Casimir inequalities for a spin-½ Heisenberg strip with three sites and one pentagon per cell

Each cell n ∈ ℤ has spins aₙ, bₙ and cₙ of length ½ (ħ = 1), and

H = Σₙ [aₙ·cₙ + bₙ·aₙ₊₁ + aₙ·aₙ₊₁ + cₙ·bₙ₊₁].

Bound the ground-state energy per cell, e, in exact rationals by adding angular momenta.

Bounds and percentage ranges are rounded outwards (lower ends down, upper ends up), but a fraction's decimal after ≈ is rounded to the nearest. The gap and percentages come from the printed bounds.

Averaged over n, let x = ⟨aₙ·cₙ + bₙ·aₙ₊₁⟩/2, y = ⟨aₙ·aₙ₊₁⟩ and z = ⟨cₙ·bₙ₊₁⟩, so that e = 2x + y + z. A block here is two groups of spins, with one coupling inside each and one between them. The pairs in a group of total length A add up to [A(A + 1) − Σs(s + 1)]/2, and groups of lengths A ≥ B have a scalar product in [−B(A + 1), AB]. A block's lowest level, averaged over its images under the lattice's symmetries, is a linear inequality on the means, and a linear program combines these.

Single bonds give x ≥ −3/4, y ≥ −3/4 and z ≥ −3/4, so e ≥ −3/2 − 3/4 − 3/4 = −3.

Blocks of three spins:
- a₂·(b₁ + c₂) ≥ −½×(1 + 1), so x ≥ −1/2 (the last optimum had −3/4).
- c₁·(a₁ + b₂) ≥ −½×(1 + 1), so x + z ≥ −1 (was −3/2).
- a₂·(a₁ + a₃) ≥ −½×(1 + 1), so y ≥ −1/2 (was −3/4).
Then e = x + (x + z) + y ≥ −1/2 − 1 − 1/2 = −2. An optimal point is x = −1/2, y = −1/2, z = −1/2.

Blocks of four spins:
- a₂·(a₁ + b₁ + c₂) ≥ −½×(3/2 + 1), so 2x + y ≥ −5/4 (was −3/2).
- a₂·(a₁ + b₁ + a₃) ≥ −½×(3/2 + 1), so x + 2y ≥ −5/4 (was −3/2).
Then e = (1/3)(2x + y) + (1/3)(x + 2y) + (x + z) ≥ −5/12 − 5/12 − 1 = −11/6 ≈ −1.8333. An optimal point is x = −5/12, y = −5/12, z = −7/12.

Blocks of five spins:
- a₂·(a₁ + b₁ + c₂ + a₃) ≥ −½×(2 + 1), so x + y ≥ −3/4 (was −5/6).
Then e = (x + y) + (x + z) ≥ −3/4 − 1 = −7/4 = −1.75. An optimal point is x = −1/4, y = −1/2, z = −3/4. Such blocks of six gain nothing in x, y and z alone.

Bring in the uncoupled p = ⟨aₙ·bₙ + cₙ·aₙ₊₁⟩/2, q = ⟨aₙ·bₙ₊₁ + cₙ·aₙ₊₂⟩/2 and r = ⟨aₙ·aₙ₊₂⟩, which must cancel in the end:
- With c₁ + a₂ + a₃ of length ½ or 3/2, (a₁ + b₂)·(c₁ + a₂ + a₃) + c₁·a₂ + c₁·a₃ + a₂·a₃ is at least −1 − 3/4 = −7/4 or −5/2 + 3/4 = −7/4, so 2x + 2y + z + 2p + q + r ≥ −7/4.
- (a₁ + c₁ + b₂)² ≥ 3/4 (spin ½ or more) puts its three pairs' sum at or above (3/4 − 3×3/4)/2, so x + z + q ≥ −3/4.
- With a₁ + c₁ of length 0 or 1, −2 a₃·(a₁ + c₁) + a₁·c₁ is at least 0 − 3/4 = −3/4 or −1 + 1/4 = −3/4, so x − 2q − 2r ≥ −3/4.
- With a₁ + a₂ of length 0 or 1, −2 b₂·(a₁ + a₂) + a₁·a₂ is at least 0 − 3/4 = −3/4 or −1 + 1/4 = −3/4, so y − 2p − 2q ≥ −3/4.
Then e = (1/2)x + (1/3)(2x + 2y + z + 2p + q + r) + (2/3)(x + z + q) + (1/6)(x − 2q − 2r) + (1/3)(y − 2p − 2q) ≥ −1/4 − 7/12 − 1/2 − 1/8 − 1/4 = −41/24 ≈ −1.7083. An optimal point is x = −1/2, y = −5/24, z = −1/2, p = 1/48, q = 1/4, r = −1/8.

Bring in the uncoupled t = ⟨bₙ·cₙ₊₁⟩, which must cancel in the end:
- With a₂ + c₂ of length 0 or 1, 2 (a₂ + c₂)·(b₁ + a₃ + b₃) + 5 a₂·c₂ is at least 0 − 15/4 = −15/4 or −5 + 5/4 = −15/4, so 7x + 2y + 2z + 2p + 2q + 2t ≥ −15/4.
- b₁·c₂ ≤ ½×½, so t ≤ 1/4.
Then e = (4/21)(2x + 2y + z + 2p + q + r) + (1/7)(7x + 2y + 2z + 2p + 2q + 2t) + (1/7)(x + z) + (8/21)(x + z + q) + (2/21)(x − 2q − 2r) + (1/3)(y − 2p − 2q) − (2/7)t ≥ −1/3 − 15/28 − 1/7 − 2/7 − 1/14 − 1/4 − 1/14 = −71/42 ≈ −1.6905. An optimal point is x = −13/28, y = −19/84, z = −15/28, p = 1/84, q = 1/4, r = −3/28, t = 1/4.

All two-group blocks of up to six among seven consecutive spins (ordered a₁, b₁, c₁, a₂, …), with 12 unknowns, give e ≥ −1.6280 from 10 inequalities, a separate certificate that is not printed. The uncoupled p, q, r and t were picked with hindsight, by trying subsets of the means in this program's certificate.

From above, take products of blocks in which two groups at full length are coupled to their least total spin. The projection theorem gives the moments, and a bond between blocks has their product. Periods of 1, 2 and 3 cells were searched.
- Single spins, repeated every three cells: point a₁, b₁, c₂, a₃ up and c₁, a₂, b₂, b₃, c₃ down. Then x = −1/4, y = (−2×1/4 + 1/4)/3 = −1/12 and z = (1/4 − 2×1/4)/3 = −1/12, so e ≤ −2/3 ≈ −0.6667.
- Pairs, repeated every two cells: couple a₁ with a₂ to a singlet, so that ⟨a₁·a₂⟩ = −3/4; likewise c₁ with b₂; likewise c₂ with b₃. Then x = 0, y = (−3/4 + 0)/2 = −3/8 and z = −3/4, so e ≤ −9/8 = −1.125.
- Up to five spins: nothing lower was found.

Numerically, locally translation-invariant density matrices on 11 spins certify e ≥ −1.434 (0.7 s for the best cluster tried), and a matrix-product state of bond dimension 32 certifies e ≤ −1.396 (1 s). The gap between the rational bounds −1.6280 (from all two-group blocks) and −9/8 is 0.503, about 36% of |e| ≈ 1.396. By the numerical bounds, the rational lower bound's own error is 38 to 47% of that gap.

The matrix-product state has x = −0.3651, y = −0.1752, z = −0.4908, p = 0.0255, q = 0.1553, r = −0.0720 and t = 0.1390 (uncertified). Its excess over −71/42 is the sum of each inequality's slack times its multiplier:

inequality | slack | multiplier | product
2x + 2y + z + 2p + q + r ≥ −7/4 | 0.3129 | 4/21 | 0.0596
7x + 2y + 2z + 2p + 2q + 2t ≥ −15/4 | 0.5019 | 1/7 | 0.0717
x + z ≥ −1 | 0.1441 | 1/7 | 0.0206
x + z + q ≥ −3/4 | 0.0494 | 8/21 | 0.0188
x − 2q − 2r ≥ −3/4 | 0.2183 | 2/21 | 0.0208
y − 2p − 2q ≥ −3/4 | 0.2132 | 1/3 | 0.0711
t ≤ 1/4 | 0.1110 | 2/7 | 0.0317

These products, from the rounded means, add up to 0.2943.

With coupling J on the z bonds, e = 2x + y + Jz. Leaving out the uncoupled pairs, the inequalities above give:

J | optimal x, y, z | e ≥
0 to 1 | −1/2, −1/4, −1/2 | −5/4 − (1/2)J
1 to 4 | −1/4, −1/2, −3/4 | −1 − (3/4)J